A donor in a prolate valley

The masses along x, y and z are 1, 1 and 10. In effective atomic units H = ½p_x² + ½p_y² + 0.05p_z² − 1/r. Enclose E, the lowest level with L_z = m = 0 and odd parity under z → −z, in the 3D continuum.

Bounds are rounded outwards (lower ones down, upper ones up). Gaps and percentages come from the printed numbers.

Lowering every inverse mass to 0.1 leaves a Coulomb level with n = 2, so E ≥ −1/(2·0.1·2²) ≥ −1.2500. The kinetic energy contains 0.05(p_x² + p_y² + p_z²) and 0.45(p_x² + p_y²). Each can take part of the charge, as a Coulomb problem in 3 and 2 dimensions with n ≥ 2 and 1/2. Shares in the ratio 0.4 : 0.225 give E ≥ −1/1.25 ≥ −0.8000. From above, the trial function r e^(−λr) with nℓ = 2p has ⟨H⟩ = 0.23λ² − 0.5λ, and λ = 1.1 gives E ≤ −0.2717.

To prove E ≥ ε, show that H − ε has no negative eigenvalue. For a share t of the kinetic energy, write H − ε = [t(p² + λ²)/2 − 1/r] + W. The bracket is diagonal in the Sturmians, which are Coulomb functions with the common exponent λ and ⟨1/r⟩ = 1. Its entries are tλn − 1, with n = radial nodes + ℓ + 1, so only the first few are negative. W is a sum of squares ‖Xψ‖². Projecting each Xψ on a few Sturmians can only lower it, and leaves a finite matrix (Bazley–Fox).

Take t = 0.1, λ = 3.1 and ε = −0.4806, so that W = 0.45(p_x² + p_y²) + 0.0001. Drop the last term, which is positive. Let c₁ to c₁₂ be ψ's coefficients on (nℓ) = 2p, 3p, 4p, 4f, 5p, 5f, 6p, 6f, 6h, 7p, 7f, 7h. The bracket is nonnegative on all others, and on these it gives
  −0.38c₁² − 0.07c₂² + 0.24c₃² + 0.24c₄² + 0.55c₅² + 0.55c₆² + 0.86c₇² + 0.86c₈² + 0.86c₉² + 1.17c₁₀² + 1.17c₁₁² + 1.17c₁₂².
Projected on n ≤ 6, the term in p_x² + p_y² adds
  1.107(c₁ + (12/25)c₂ − (2√10/125)c₃ + 0.9107c₄ − (√5/25)c₅ + (9√5/50)c₆ − (3√35/125)c₇ + (9√10/125)c₈ − (√14/50)c₁₀ + (3√3/50)c₁₁)²
  + 1.339(c₂ + (7√10/40)c₃ − (√10/40)c₄ − (√5/12)c₅ + (3√5/8)c₆ − (√35/20)c₇ + (3√10/20)c₈ − (√14/24)c₁₀ + (√3/8)c₁₁)²
  + 1.465(c₃ − (1/7)c₄ + (√2/3)c₅ − (√2/14)c₆ − (√14/7)c₇ + (6/7)c₈ − (√35/21)c₁₀ + (√30/14)c₁₁)²
  + 1.739(c₄ + (5√2/24)c₆ − (1/6)c₈ + (√35/6)c₉ − (√30/72)c₁₁ + (√105/36)c₁₂)²
  + 1.302(c₅ − (3/14)c₆ − (√70/14)c₁₀ + (3√15/14)c₁₁)²
  + 1.661(c₆ − (√15/15)c₁₁ + (√210/15)c₁₂)².
The sum has the diagonal 0.727, 1.52, 2.12, 2.94, 2.23, 3.56, 1.42, 2.34, 2.55, 1.79, 2.49, 2.86. Eliminating c₁₂ down to c₁ gives the pivots 2.86, 2.42, 1.48, 2.47, 2.09, 1.06, 2.29, 1.28, 1.68, 0.800, 0.557, 0.049. With no negative pivots, E ≥ −0.4806.

Now every square is projected on n ≤ N + 1 and ℓ ≤ max ℓ + 1. The upper bound is Rayleigh–Ritz's on n ≤ N, with its own λ, and both are checked in interval arithmetic.
N | max ℓ | functions | λ | t | lower | upper | gap/binding | seconds, given λ
2 | 1 | 1 | 3.5 | 0.099 | −0.65 | −0.27 | 0.96 | 0.04
3 | 2 | 2 | 3.5 | 0.099 | −0.63 | −0.27 | 0.91 | 0.05
4 | 3 | 4 | 3 | 0.099 | −0.452 | −0.355 | 0.25 | 0.04
6 | 5 | 9 | 3 | 0.09 | −0.410 | −0.382 | 0.071 | 0.05
8 | 7 | 16 | 3 | 0.088 | −0.3988 | −0.3920 | 0.017 | 0.04
11 | 10 | 30 | 3 | 0.088 | −0.39626 | −0.39443 | 0.0046 | 0.05
15 | 11 | 54 | 3 | 0.087 | −0.39554 | −0.39519 | 8.9e-4 | 0.05
21 | 13 | 98 | 4 | 0.049 | −0.395394 | −0.395330 | 1.6e-4 | 0.07
29 | 16 | 168 | 4 | 0.049 | −0.3953702 | −0.3953565 | 3.5e-5 | 0.1
41 | 20 | 310 | 6 | 0.021 | −0.39536421 | −0.39536346 | 1.9e-6 | 0.2
57 | 25 | 572 | 8 | 0.012 | −0.395363854 | −0.395363842 | 3.0e-8 | 1
The binding energy obeys 0.395363842 ≤ −E ≤ 0.395363854, and relative gaps use its lower end. The earlier lower bounds fall short of the best upper one by 216% (heaviest mass), 102% (split charge) and 22% (the worked projection).

At N = 29 and ε = −0.3953702, W = 0.4755(p_x² + p_y²) + 0.0255p_z² + 0.0033702. Without the term in p_x² + p_y², the bound is −1.7; without p_z², the bound is −0.52.

Keeping only the lowest angular momenta, at N = 29 and the same λ, with t searched afresh:
max ℓ | its weight in ψ at N = 57 (uncertified) | lower | upper
1 | 0.7435 | −0.64 | −0.27
3 | 0.2032 | −0.459 | −0.357
5 | 0.0427 | −0.408 | −0.385
7 | 0.0085 | −0.3979 | −0.3928
9 | 0.0017 | −0.39590 | −0.39476

The best Ritz function's moments (uncertified), with the first trial's in brackets, are ⟨1/r⟩ ≈ 0.791 (0.550), ⟨x² + y²⟩ ≈ 2.65 (2.48), ⟨z²⟩ ≈ 0.809 (3.72), ⟨p_x² + p_y²⟩ ≈ 0.473 (0.484) and ⟨p_z²⟩ ≈ 3.18 (0.726).

Other levels, bounded the same way:
sector | level | lower | upper | level − E ≥ | ≤
m = 0, even in z | 1 | −0.92240 | −0.92238 | −0.52704 | −0.52701
m = 1, even in z | 1 | −0.17378 | −0.17377 | 0.22158 | 0.22160
m = 1, odd in z | 1 | −0.11735 | −0.11733 | 0.27801 | 0.27804

Varying the mass along z:
mass along z | binding at least | at most
3 | 0.22928 | 0.22929
7 | 0.34075 | 0.34076
10 | 0.39536 | 0.39537
14 | 0.45060 | 0.45061